Confinement by zero-point motion across flat valleys

(a) A particle in four dimensions has H = −∇² + V with V = 8x²u² + 18y²z² + 8y²u² (ħ²/2m = 1). E₀ is its lowest energy. V vanishes along every axis. Show that the spectrum is discrete all the same, and enclose E₀.
(b) As in (a), with V = 8x²u² + 18y²z² + 18y²u².

Bounds are rounded outwards (lower ones down, upper ones up), and the constant 1.018 is rounded down. Percentage gaps come from the rounded numbers as printed.

(a) Split each term 2kx²y² of V into equal halves. One borrows a share s of y's kinetic energy, with −s∂²/∂y² + kx²y² ≥ √(sk)|x|, and the other borrows likewise from x. What is left separates, and −μ∂²/∂x² + g|x| ≥ 1.018(μg²)^(1/3) by the first zero of Ai′. That operator has a discrete spectrum, so H has too.

Let x lend 9/16, y lend 1/4, z lend 9/16 and u lend 1/4 to each term that contains it. Then
  x: μ = 1 − (9/16) = 7/16, g = √((1/4)·4) = 1, μg² = 7/16
  y: μ = 1 − 2(1/4) = 1/2, g = √((9/16)·9) + √((1/4)·4) = 9/4 + 1 = 13/4, μg² = 169/32
  z: μ = 1 − (9/16) = 7/16, g = √((1/4)·9) = 3/2, μg² = 63/64
  u: μ = 1 − 2(1/4) = 1/2, g = √((9/16)·4) + √((1/4)·4) = 3/2 + 1 = 5/2, μg² = 25/8
so E₀ ≥ 1.018[(7/16)^(1/3) + (169/32)^(1/3) + (63/64)^(1/3) + (25/8)^(1/3)] > 5.04.

Upper bound. Let ψ² be Gaussian with variances (α, β, δ, ε) and mean 0, so that its kinetic energy is 1/(4α) + 1/(4β) + 1/(4δ) + 1/(4ε). Here ⟨V⟩ = 8αε + 18βδ + 8βε. With α = 1/2, β = 1/4, δ = 1/4 and ε = 1/4, E₀ ≤ (1/2 + 1 + 1 + 1) + (1 + 9/8 + 1/2) = 49/8 < 6.13.

So 5.04 ≤ E₀ ≤ 6.13, a gap of 18% of the upper bound.

(b) Let x lend 9/16, y lend 1/4, z lend 9/16 and u lend 1/4 to each term that contains it. Then
  x: μ = 1 − (9/16) = 7/16, g = √((1/4)·4) = 1, μg² = 7/16
  y: μ = 1 − 2(1/4) = 1/2, g = √((9/16)·9) + √((1/4)·9) = 9/4 + 3/2 = 15/4, μg² = 225/32
  z: μ = 1 − (9/16) = 7/16, g = √((1/4)·9) = 3/2, μg² = 63/64
  u: μ = 1 − 2(1/4) = 1/2, g = √((9/16)·4) + √((1/4)·9) = 3/2 + 3/2 = 3, μg² = 9/2
so E₀ ≥ 1.018[(7/16)^(1/3) + (225/32)^(1/3) + (63/64)^(1/3) + (9/2)^(1/3)] > 5.41.

Upper bound. Here ⟨V⟩ = 8αε + 18βδ + 18βε. With α = 1/3, β = 1/6, δ = 1/3 and ε = 1/6, E₀ ≤ (3/4 + 3/2 + 3/4 + 3/2) + (4/9 + 1 + 1/2) = 58/9 < 6.45.

So 5.41 ≤ E₀ ≤ 6.45, a gap of 16% of the upper bound.